¹⁹O in the d5/2–s1/2–d3/2 shell model with a Gaussian force

¹⁹O is modelled as three neutrons outside an inert ¹⁶O core, in the finite basis of the orbits 0d5/2, 1s1/2 and 0d3/2 at ε = 0, 0.9 and 5.1 MeV. They interact only through the force v exp(−r₁₂²/b²), for oscillator orbitals of length b, with v = −24 MeV in spin singlets and 0 MeV in triplets. Bound the ground-state energy E, the lowest of 37 levels.

Bounds are rounded outwards (lower ones down, upper ones up). Gaps come from the printed numbers.

Diagonal elements of the interaction V, in MeV:
d5/2–d5/2, J = 0, 2, 4: −1.98, −0.71, −0.38
d5/2–s1/2, J = 2, 3: −1.11, 0
d5/2–d3/2, J = 1…4: 0, −0.36, 0, −1.51
s1/2–s1/2, J = 0: −1.95
s1/2–d3/2, J = 1, 2: 0, −0.74
d3/2–d3/2, J = 0, 2: −1.32, −0.42
Between J = 0 pairs in d5/2, s1/2, d3/2, V ≈ [−1.98, −0.64, −1.62; −0.64, −1.95, −0.52; −1.62, −0.52, −1.32].

Average over all determinants of (d5/2)³. Pair counts times means of the unrounded V are 3·(−0.595) for d5/2–d5/2. With Σε = 0, this centroid gives E ≤ −1.78.

H is the sum over 3 pairs of V + (ε₁ + ε₂)/2, whose lowest eigenvalues are at least −2.748 (J = 0), −1.568 (J = 2), −0.738 (J = 0) and −0.701 (J = 4). So E ≥ 3·(−2.748) ≥ −8.25. By Sasaki's bound one pair state holds at most (3 − 1)/2 = one pair, so filling the multiplets gives E ≥ 1·(−2.748) + 2·(−1.568) ≥ −5.89.

Minimizing ⟨H⟩ over two-body density matrices that obey necessary conditions gives a lower bound. Coupled to good angular momentum, the matrix has 30 entries. D, Q and G require ⟨O†O⟩ ≥ 0 for O = aa, a†a† and a†a, and T1 and T2 require ⟨O†O + OO†⟩ ≥ 0 for a†a†a† and a†a†a, in blocks labelled by the rank of O. Where a row's optimum clearly violates a block not yet imposed, one is named.
conditions | blocks, largest size | E ≥ | gap | violated eigenvalue | time
D | 5, 5 | −8.25 | 144% | G(1): −0.38 | 10 ms
DQ | 10, 5 | −8.25 | 144% | G(1): −0.38 | 20 ms
DG | 11, 8 | −4.04 | 30% | T1(3/2): −0.034 | 30 ms
DQG | 16, 8 | −4.04 | 30% | T1(3/2): −0.034 | 30 ms
+T1 | 22, 10 | −4.02 | 29% | – | 50 ms
+T2 | 29, 32 | −4.01 | 29% | – | 0.2 s
From above, Hartree–Fock (80 ms) gives −2.39 and diagonalization (37 states, 4 ms) gives −2.94. So −4.01 ≤ E ≤ −2.94 MeV, with the lower bound from the +T2 row, whose own certificate isn't printed. Gaps to that upper bound are shares of 3.70 MeV, the depth of V's lowest eigenvalue.

In the trial state, the DQG certificate's squares make up its gap of 1.10 MeV (G 98%, D 2%). Of its 6 G blocks, these matter most. Listed, from unrounded values, are the lowest eigenvalue at the DQ optimum, the MeV lost if the block is dropped, its squares' value in the trial state, and the main transitions in its leading square.
block | eigenvalue | loss | value | transitions
(1) | −0.38 | 0.97 | 0.59 | 41% d3/2→d5/2, 40% d3/2→d3/2, 14% d5/2→d5/2
(3) | −0.38 | 0.33 | 0.42 | 47% d5/2→d5/2, 29% s1/2→d5/2, 13% d3/2→d5/2
(2) | −0.31 | 0.010 | 0.07 | 66% d3/2→d5/2, 17% s1/2→d5/2, 9% d3/2→s1/2

The orbits' occupations (uncertified), and the number of pairs in the fullest J = 0 state, with I the total spin:
optimum | d5/2 | s1/2 | d3/2 | pairs | ⟨I²⟩
DQ | 2.31 | 0.50 | 0.19 | 3.00 | −21.3
DQG | 2.64 | 0.29 | 0.07 | 1.30 | 0.006
+T1 | 2.52 | 0.41 | 0.07 | 1.30 | 0.0
+T2 | 2.51 | 0.41 | 0.07 | 1.31 | 0.009
Hartree–Fock | 2.77 | 0.21 | 0.02 | 0.27 | 8.9
diagonalization | 2.79 | 0.16 | 0.04 | 0.68 | 8.8
The +T2 optimum is still no state, as an odd number of nucleons has ⟨I²⟩ ≥ 3/4.

With ⟨H⟩ ≤ −2.94 added, the last rung proves that the lowest state has, on average, 1.33 to 2.97 nucleons in d5/2, 0.00 to 1.58 in s1/2 and 0.00 to 0.47 in d3/2.